A sum of squares for the transverse-field Ising model on a graph of six sites and eight bonds

Each site has a spin ½ with Pauli matrices X, Y, Z, and a string is a product of these. Enclose the lowest eigenvalue E₀ of
  (a) H = Z₁Z₂ + Z₂Z₃ + Z₂Z₄ + 2Z₂Z₅ + 4Z₃Z₄ + Z₃Z₅ + Z₄Z₅ + Z₅Z₆ − 3X₁ − X₂ − X₃ − X₄ − X₅ − 3X₆
  (b) H = −2Z₁Z₂ − 2Z₂Z₃ − 2Z₂Z₄ − 2Z₂Z₅ − 2Z₃Z₄ − 2Z₃Z₅ − 2Z₄Z₅ − 2Z₅Z₆ − 5X₁ − 5X₂ − 5X₃ − 5X₄ − 5X₅ − 5X₆

Bounds are rounded outwards (lower ones down, upper ones up). Unless stated otherwise, percentages come from the rounded numbers as printed.

(a) Giving each term its own lowest eigenvalue, E₀ ≥ −22. The aim is to write the energy as a constant plus squares A†A, whose means cannot be negative. H is unchanged by the site permutations (3 4) and (1 6)(2 5). Average the ground state over the group that these generate, and write ≃ between operators that then have equal means. Then H ≃ 2Z₁Z₂ + 4Z₂Z₃ + 2Z₂Z₅ + 4Z₃Z₄ − 6X₁ − 2X₂ − 2X₃. In A†A, two strings with real coefficients leave a cross term only if they commute, and a relative factor i reverses that. Take
  A₁ = 9 + 7Z₃Z₄ − 4X₃
    A₁² = 146 + 126Z₃Z₄ − 72X₃
  A₂ = 7 + 5Z₂Z₅ + 3Z₃Z₅ + 3Z₄Z₅ − 5X₅
    A₂² = 117 + 70Z₂Z₅ + 42Z₃Z₅ + 42Z₄Z₅ − 70X₅ + 30Z₂Z₃ + 30Z₂Z₄ + 18Z₃Z₄ ≃ 117 + 70Z₂Z₅ + 144Z₂Z₃ − 70X₂ + 18Z₃Z₄
  A₃ = Z₅ + 3Z₆ − 3iY₆
    A₃†A₃ = 19 + 6Z₅Z₆ − 18X₆ ≃ 19 + 6Z₁Z₂ − 18X₁
Let W = A₁² + A₂² + 12A₃†A₃, and compare it with the energy term by term:
operator | coefficient in W | in 36H
Z₁Z₂ | 12·6 = 72 | 72
Z₂Z₃ | 144 | 144
Z₂Z₅ | 70 | 72
Z₃Z₄ | 126 + 18 = 144 | 144
X₁ | 12·(−18) = −216 | −216
X₂ | −70 | −72
X₃ | −72 | −72
1 | 146 + 117 + 12·19 = 491 | 0
So 36H ≃ W − 491 + 2Z₂Z₅ − 2X₂. As ⟨W⟩ ≥ 0 and no string's mean exceeds 1 in size, E₀ ≥ (−491 − 2 − 2)/36 = −55/4 = −13.75.

For an upper bound, start from the state with X₁ = X₂ = X₃ = X₄ = X₅ = X₆ = 1. With c = cos θ and s = sin θ, U = exp(iθG/2) has U†PU = cP + i·sPG if P anticommutes with G. Apply U in turn for
  G = Y₃Z₄, c₁ = 3/5, s₁ = −4/5
  G = Z₂Y₅, c₂ = 21/29, s₂ = −20/29
  G = Y₁Z₂, c₃ = 24/25, s₃ = −7/25
  G = Z₅Y₆, c₄ = 24/25, s₄ = −7/25
Only products of the fixed strings have nonzero means in the starting state, so ⟨Z₁Z₂⟩ = s₃ = −7/25, ⟨Z₂Z₃⟩ = ⟨Z₂Z₄⟩ = ⟨Z₃Z₅⟩ = ⟨Z₄Z₅⟩ = 0, ⟨Z₂Z₅⟩ = s₂ = −20/29, ⟨Z₃Z₄⟩ = s₁ = −4/5, ⟨Z₅Z₆⟩ = s₄ = −7/25, ⟨X₁⟩ = c₃ = 24/25, ⟨X₂⟩ = c₂c₃ = 504/725, ⟨X₃⟩ = ⟨X₄⟩ = c₁ = 3/5, ⟨X₅⟩ = c₂c₄ = 504/725, ⟨X₆⟩ = c₄ = 24/25. This gives ⟨H⟩ = −7/25 + 2·(−20/29) + 4·(−4/5) − 7/25 − 3·(24/25) − 504/725 − 3/5 − 3/5 − 504/725 − 3·(24/25) = −1956/145 ≤ −13.4896.

Hence −13.75 ≤ E₀ ≤ −13.4896, a gap of 1.9% of the trial energy's depth below the spectrum's mean (at 0). Numerically (uncertified) E₀ ≈ −13.5827, so the lower bound has 64% of the slack. Of the unrounded lower bound's slack in the ground state, in shares rounded to add up, the squares in turn hold 21%, 46%, 13%, and the leftover terms 20%.

(b) Term by term, E₀ ≥ −46. Average as before. Then H ≃ −4Z₁Z₂ − 8Z₂Z₃ − 2Z₂Z₅ − 2Z₃Z₄ − 10X₁ − 10X₂ − 10X₃. Take
  A₁ = 4 − Z₂Z₅ − 4X₅ − iZ₃Y₅ − iZ₄Y₅ − iZ₅Y₆
    A₁†A₁ = 36 − 8Z₂Z₅ − 32X₅ + 2Z₂Z₃X₅ + 2Z₂Z₄X₅ − 8Z₃Z₅ − 8Z₄Z₅ + 8Y₅Y₆ + 2Z₃Z₄ ≃ 36 − 8Z₂Z₅ − 32X₂ + 4Z₂Z₃X₅ − 16Z₂Z₃ + 8Y₁Y₂ + 2Z₃Z₄
  A₂ = 5 − Z₃Z₄ − 2Z₃Z₅ − 4X₃ + iZ₂Y₅
    A₂†A₂ = 47 − 10Z₃Z₄ − 20Z₃Z₅ − 40X₃ + 4Z₄Z₅ − 4Z₂Z₃X₅ ≃ 47 − 10Z₃Z₄ − 16Z₂Z₃ − 40X₃ − 4Z₂Z₃X₅
  A₃ = 2Z₅ − 4Z₆ − iY₅ + 4iY₆
    A₃†A₃ = 37 − 16Z₅Z₆ − 4X₅ − 32X₆ − 8Y₅Y₆ ≃ 37 − 16Z₁Z₂ − 4X₂ − 32X₁ − 8Y₁Y₂
Let W = A₁†A₁ + A₂†A₂ + A₃†A₃:
operator | in W | in 4H
Z₁Z₂ | −16 | −16
Z₂Z₃ | −16 − 16 = −32 | −32
Z₂Z₅ | −8 | −8
Z₃Z₄ | 2 − 10 = −8 | −8
X₁ | −32 | −40
X₂ | −32 − 4 = −36 | −40
X₃ | −40 | −40
Z₂Z₃X₅ | 4 − 4 = 0 | 0
Y₁Y₂ | 8 − 8 = 0 | 0
1 | 36 + 47 + 37 = 120 | 0
So 4H ≃ W − 120 − 8X₁ − 4X₂. Thus E₀ ≥ (−120 − 8 − 4)/4 = −33.

For an upper bound, take these blocks side by side (unnormalized, with Z = 1 on ↑):
  4|↑↑⟩ + 2|↑↓⟩ + 3|↓↑⟩ + 2|↓↓⟩ on sites 1 and 2, with ⟨X₁⟩ = 32/33, ⟨X₂⟩ = 28/33, ⟨Z₂⟩ = 17/33, ⟨Z₁Z₂⟩ = 7/33
  6|↑↑↑⟩ + 3|↑↑↓⟩ + 3|↑↓↑⟩ + 2|↑↓↓⟩ + 3|↓↑↑⟩ + 2|↓↑↓⟩ + 2|↓↓↑⟩ + 2|↓↓↓⟩ on sites 3, 4 and 5, with ⟨X₃⟩ = ⟨X₄⟩ = ⟨X₅⟩ = 68/79, ⟨Z₃⟩ = ⟨Z₄⟩ = ⟨Z₅⟩ = 37/79, ⟨Z₃Z₄⟩ = ⟨Z₃Z₅⟩ = ⟨Z₄Z₅⟩ = 27/79
  5|↑⟩ + 4|↓⟩ on site 6, with ⟨X₆⟩ = 40/41, ⟨Z₆⟩ = 9/41
A term's mean is the product of its parts' means in the blocks. This gives ⟨H⟩ = −2·(7/33) − 2·(17/33)·(37/79) − 2·(17/33)·(37/79) − 2·(17/33)·(37/79) − 2·(27/79) − 2·(27/79) − 2·(27/79) − 2·(37/79)·(9/41) − 5·(32/33) − 5·(28/33) − 5·(68/79) − 5·(68/79) − 5·(68/79) − 5·(40/41) ≤ −31.0084.

Hence −33 ≤ E₀ ≤ −31.0084, a gap of 6.4% of the trial energy's depth below the spectrum's mean (at 0). Numerically E₀ ≈ −32.2633, so the upper bound has 63% of the slack. The squares hold 10%, 56%, 7%, and the leftover terms 27%.